Is there a complete gap above band 2 of a hexagonal lattice with space group P6₃mc?

An atom in the infinite continuum has H = −∇² + V with

V = 1.5 [sin x − sin y − sin(x − y)] sin z − 0.8 [sin 2x − sin 2y − sin(2x − 2y)] cos z.

The coordinates are the phases bᵢ·r of the cell's reciprocal basis, so ∇² = ∂x² + ∂x∂y + ∂y² + 1.5∂z², with energies in units of ħ²b₁²/2m. Reciprocal vectors G = (h, j, l) have integer entries, and |G|² = h² + hj + j² + 1.5l². Bound Δ = min E₃(k) − max E₂(k), over the whole Brillouin zone of the primitive cell.

Bounds are rounded outwards (lower ones down, upper ones up), and squared distances are rounded up. Percentages and bounds on Δ come from the printed numbers, unless marked “before rounding” or “by slope”.

Term by term V ≥ −(1.5×3 + 0.8×3) = −6.9, and subdividing the cell proves V ≥ v = −4.42. Treated as separate oscillators (uncertified), the wells give Δ ≈ 2.7.

well at (in units of π) | per primitive cell | V | curvatures κ | quanta √(2κ) | lowest level
(4/3, 2/3, 0.34) | 2 | −4.42 | 3.68, 3.68, 6.63 | 2.71, 2.71, 3.64 | 0.11

Symmetry and time reversal leave 1/24 of the zone, a polyhedron with corners Γ = (0, 0, 0), M = (1/2, 0, 0), K = (1/3, 1/3, 0), A = (0, 0, 1/2), L = (1/2, 0, 1/2) and H = (1/3, 1/3, 1/2), where |k|² ≤ 17/24. Plane waves up to a cutoff give upper bounds. On the rest H(k) ≥ d(G) = (|G| − |k|max)² − 4.42. If every d exceeds 0.6, subtracting Σ V|G⟩⟨G|V/(d − 0.6) over them (Schur) gives a lower matrix, whose levels below 0.6 are lower bounds at every k. Where a coarse search puts the edges, the two matrices give:

G² up to | waves | least d | E₂ at Γ | E₃ at K
3 | 27 | (√4 − 0.842)² − 4.42 ≈ −3.1 | ≤ −0.340, no lower bound | ≤ 0.264, no lower bound
6 | 59 | (√7 − 0.842)² − 4.42 ≈ −1.2 | ≤ −0.576, no lower bound | ≤ 0.077, no lower bound
10.5 | 149 | (√12 − 0.842)² − 4.42 ≈ 2.5 | [−0.753, −0.712] | [0.016, 0.038]
16.5 | 271 | (√17.5 − 0.842)² − 4.42 ≈ 6.7 | [−0.7225, −0.7201] | [0.0309, 0.0334]
22.5 | 451 | (√24 − 0.842)² − 4.42 ≈ 12.0 | [−0.72116, −0.72103] | [0.032253, 0.032329]

With 451 waves, the symmetry points and corners show that Δ ≤ 0.033 + 0.722 = 0.755:

k | levels for V = 0 | lower bands, roughly | E₂ | E₃
Γ | 0, 1 (×6) | −0.92 | [−0.722, −0.721] | [0.431, 0.432]
M | 1/4 (×2), 3/4 (×2) | −0.85 | [−0.791, −0.790] | [0.095, 0.096]
K | 1/3 (×3) | −0.82 | [−0.821, −0.819] | [0.032, 0.033]
A | 3/8 (×2), 11/8 (×12) | −0.81 | [−0.811, −0.810] | [0.533, 0.534]
L | 5/8 (×4) | −0.80 | [−0.801, −0.800] | [0.326, 0.328]
H | 17/24 (×6) | −0.80 | [−0.800, −0.798] | [0.334, 0.335]

In between, use that H(k) − |k|² is affine in k. Cut the domain into eight cells and freeze the two lowest states of each centre. Their top Ritz value is at least E₂ and convex in k, so the corners prove E₂ ≤ −0.575:

corners (worst 6 cells) | top Ritz value there
Γ, M, K, (1/6, 1/6, 1/4) | −0.575, −0.735, −0.738, −0.698
Γ, A, (1/4, 0, 1/4), (1/6, 1/6, 1/4) | −0.588, −0.670, −0.739, −0.731
Γ, M, (1/4, 0, 1/4), (1/6, 1/6, 1/4) | −0.612, −0.697, −0.731, −0.724
(1/6, 1/6, 1/4), M, L, H | −0.724, −0.619, −0.717, −0.693
(1/6, 1/6, 1/4), M, K, H | −0.714, −0.694, −0.747, −0.621
(1/4, 0, 1/4), M, L, (1/6, 1/6, 1/4) | −0.740, −0.670, −0.667, −0.732

For E₃, cut the domain afresh, and in each cell add to the lower matrix a large multiple of the projector on the centre's two lowest states. That has rank two, so the least eigenvalue μ is still at most E₃. For any point c, μ − |k − c|² is concave in k, so its least value at the corners bounds the whole cell. With rounded entries this gives E₃ ≥ 0.015:

corners (worst 6 cells) | μ there | c | squared distance to c | least difference
(1/6, 1/6, 0), (1/3, 1/12, 1/8), K, (1/4, 1/4, 1/8) | 0.139, 0.120, 0.015, 0.079 | K | 0.084, 0.086, 0, 0.045 | 0.015
(1/6, 1/6, 0), M, K, (1/3, 5/24, 1/16) | 0.130, 0.088, 0.016, 0.057 | (0.34, 0.31, 0) | 0.076, 0.073, 0.001, 0.017 | 0.015
(1/6, 1/6, 1/4), M, K, H | 0.194, 0.089, 0.022, 0.313 | (0.35, 0.3, 0.06) | 0.130, 0.073, 0.007, 0.292 | 0.015
Γ, M, L, H | 0.277, 0.080, 0.273, 0.272 | (0.4, 0.1, 0.15) | 0.244, 0.044, 0.194, 0.228 | 0.033
Γ, M, (1/6, 1/6, 0), (1/6, 1/6, 1/4) | 0.348, 0.045, 0.146, 0.211 | (0.49, 0.01, 0.01) | 0.246, 0.001, 0.079, 0.165 | 0.044
(1/6, 1/6, 0), M, (1/3, 5/24, 1/16), (1/3, 1/12, 1/8) | 0.135, 0.084, 0.053, 0.123 | (0.36, 0.18, 0.05) | 0.044, 0.031, 0.001, 0.022 | 0.052

Conversely, E₂ ≥ −0.72116 at Γ and E₃ ≤ 0.032329 at K, so Δ ≤ 0.753489. The slack is the distance to that, as a share of its size. Now bisect the worst cell repeatedly, each half keeping its parent's bound if that is better. Here the corner values and distances aren't rounded. For comparison, the last column uses only that √(E + 4.42) has slope at most 1 in k, with at least as many cells.

cells | max E₂ ≤ | min E₃ ≥ | Δ ≥ | slack | time | Δ ≥, by slope
3 + 3 | −0.421 | −0.004 | 0.417 | 45% | 2.9 s | −3.282
8 + 8 | −0.575 | 0.015 | 0.590 | 22% | 10 s | −2.290
40 + 40 | −0.706 | 0.029 | 0.735 | 2.5% | 42 s | −0.927
200 + 200 | −0.72098 | 0.03225 | 0.75323 | 0.034% | 200 s | −0.088

So 0.75323 ≤ Δ ≤ 0.753489, and the gap is complete. Before rounding, the cutoff's uncertainty in the two levels behind the upper bound makes up 79% of this interval. Discarding the cells whose bounds rule them out puts the maximum within 0.15 of Γ and the minimum within 0.02 of K, up to symmetry, so the gap is indirect. The oscillator estimate is about 3.6 times the gap.

The same proof at other depths gives:

V scaled by | max E₂ | min E₃ | Δ
0.25 | [0.776, 0.778] | [0.313, 0.318] | [−0.465, −0.458]
0.5 | [0.347, 0.348] | [0.265, 0.267] | [−0.083, −0.080]
0.75 | [−0.160, −0.159] | [0.174, 0.175] | [0.333, 0.335]
1 | [−0.72116, −0.72098] | [0.03225, 0.032329] | [0.75323, 0.753489]

The gap opens between 0.5 and 0.75 times this depth.